Classical Heisenberg spins on the chain, with J₁, J₂ and J₃

The infinite chain has a site at every integer x, and R is the distance between two sites. Each site has a classical unit vector S in three dimensions, and H = Σ J Sᵢ·Sⱼ, counting each pair once, with couplings labelled by symmetry class.

class | R² | example | pairs per site
1 | 1 | 0 to 1 | 1
2 | 4 | 0 to 2 | 1
3 | 9 | 0 to 3 | 1

Bound the ground-state energy per site, E₀, for (J₁, J₂, J₃) = (−8, 2, −1), (−20, 3, 1), (10, 1, −1) and (−4, 1, 1).

Decimal bounds are rounded outwards (lower ones down, upper ones up). The field that saturates the spins is rounded up, and gaps come from the printed bounds.

The Luttinger–Tisza method relaxes |S| = 1 on every site to ⟨|S|²⟩ = 1 on average. The energy is then a quadratic form in Fourier modes, so E₀ ≥ min λ(k), where λ is Λ = ½ Σ J e^(ik·r), summed over the separations r. Here k·r = ux.
Λ = J₁ cos u + J₂ cos 2u + J₃ cos 3u

Symmetric points of the zone give:
k₁ = 0°: J₁ + J₂ + J₃
k₂ = 180°: J₂ − J₁ − J₃

For (−8, 2, −1), in terms of each class's mean C = ⟨Sᵢ·Sⱼ⟩, the energy per site is E = −8C₁ + 2C₂ − C₃ ≥ −11. A squared sum of the spins a, b, c, … of a cluster is never negative, and averaging it over the cluster's symmetry images constrains these means. Brackets give the classes of its pairs. Elaborate squares can do better than simple ones, but are listed only where they match the best bound from λ.
On the straight row a at 0, b at 1, c at 2 [ab, bc in class 1; ac in 2], ⟨|2b − a − c|²⟩ = 6 − 8C₁ + 2C₂, so L₁ = 3 − 4C₁ + C₂ ≥ 0. So E + 7 = 2L₁ + (1 − C₃) ≥ 0.
In floating point, λ = −7, 11 at the symmetric points. The least found is −7, at k₁.
Collinear spins at azimuth k·r on the site at r, with k = 0°, all at polar angle 90° (as whenever none is given), have C = (1, 1, 1) and E = −7. So E₀ = −7. Relative to the size of the upper bound, the gaps were 57% (bonds) and 0 (squares).

For (−20, 3, 1), E = −20C₁ + 3C₂ + C₃ ≥ −24.
On the straight row a at −1, b at 0, c at 1, d at 2 [ab, bc, cd in 1; ac, bd in 2; ad in 3], ⟨|b + c − a − d|²⟩ = 4 − 2C₁ − 4C₂ + 2C₃, so L₂ = 2 − C₁ − 2C₂ + C₃ ≥ 0.
On the straight row 0, 1, 3 [ab in 1; bc in 2; ac in 3], L₃ = ⟨|a − b + c|²⟩ = 3 − 2C₁ − 2C₂ + 2C₃ ≥ 0. So E + 129/8 = (19/4)L₁ + (3/4)L₂ + (1/8)L₃ ≥ 0.
Here λ = −16, 22 at the symmetric points. Along k = q, with t = cos q, λ = 4t³ + 6t² − 23t − 3, which is least at t = 0.9720. The least found is −16.0140, at k = 13.6°. A grid of N steps along each reciprocal period misses at most B(2π/N)²/8, where B sums bounds on Λ's second derivatives in those phases. With B = 41, the grids N = 8, 64, 8192 (refined only where needed, in interval arithmetic) have the least λ = −16, −16.0126, −16.01398, and so prove E₀ ≥ −19.2, −16.062, −16.0140.
Coplanar spins with k = 13.6° have C = (0.97196, 0.88942, 0.75700) and E ≤ −16.0139. So −16.0140 ≤ E₀ ≤ −16.0139. The gaps were 50% (bonds), 0.69% (squares) and 0.00062% (Luttinger–Tisza, all from the grid and rounding).

For (10, 1, −1), E = 10C₁ + C₂ − C₃ ≥ −12.
On the sites of L₂, ⟨|a + b − c − d|²⟩ = 4 + 2C₁ − 4C₂ − 2C₃, so L₄ = 2 + C₁ − 2C₂ − C₃ ≥ 0.
On the sites of L₁, ⟨|a + 2b + c|²⟩ = 6 + 8C₁ + 2C₂, so L₅ = 3 + 4C₁ + C₂ ≥ 0.
On the sites of L₃, L₆ = ⟨|a + b − c|²⟩ = 3 + 2C₁ − 2C₂ − 2C₃ ≥ 0. So E + 67/8 = (1/4)L₄ + (9/4)L₅ + (3/8)L₆ ≥ 0.
Here λ = 10, −8 at the symmetric points. Along k = q, with t = cos q, λ = −4t³ + 2t² + 13t − 1, which is least at t = −0.8874. The least found is −8.1660, at k = 152.6°. With B = 23, the grids N = 8, 64, 8192 have the least λ = −8, −8.1656, −8.1660, and so prove E₀ ≥ −9.8, −8.194, −8.1661.
Coplanar spins with k = 152.6° have C = (−0.88782, 0.57643, −0.13572) and E ≤ −8.1660. So −8.1661 ≤ E₀ ≤ −8.1660. The gaps were 47% (bonds), 2.6% (squares) and 0.0012% (Luttinger–Tisza, all from the grid and rounding). The lower bound used only ⟨|S|²⟩ = 1, so it holds for every mode. The uniform mode has eigenvalue 10, so at magnetization M, E ≥ −8.1661 + 18.1661M², and a field h ≥ 36.34, which adds −hM, saturates the spins.

For (−4, 1, 1), E = −4C₁ + C₂ + C₃ ≥ −6.
On the sites of L₁, L₇ = ⟨|a − b + c|²⟩ = 3 − 4C₁ + 2C₂ ≥ 0.
On the sites of L₃, ⟨|2a − b + c|²⟩ = 6 − 4C₁ − 2C₂ + 4C₃, so L₈ = 3 − 2C₁ − C₂ + 2C₃ ≥ 0. So E + 15/4 = (3/4)L₇ + (1/2)L₈ ≥ 0.
Here λ = −2, 4 at the symmetric points. Along k = q, with t = cos q, λ = 4t³ + 2t² − 7t − 1, which is least at t = 0.6151. The least found is −3.6181, at k = 52°. With B = 17, the grids N = 8, 64, 8192 have the least λ = −3.5355, −3.6146, −3.6181, and so prove E₀ ≥ −4.9, −3.636, −3.6182.
Coplanar spins with k = 52° have C = (0.61566, −0.24192, −0.91355) and E ≤ −3.6181. So −3.6182 ≤ E₀ ≤ −3.6181. The gaps were 66% (bonds), 3.6% (squares) and 0.0028% (Luttinger–Tisza, all from the grid and rounding).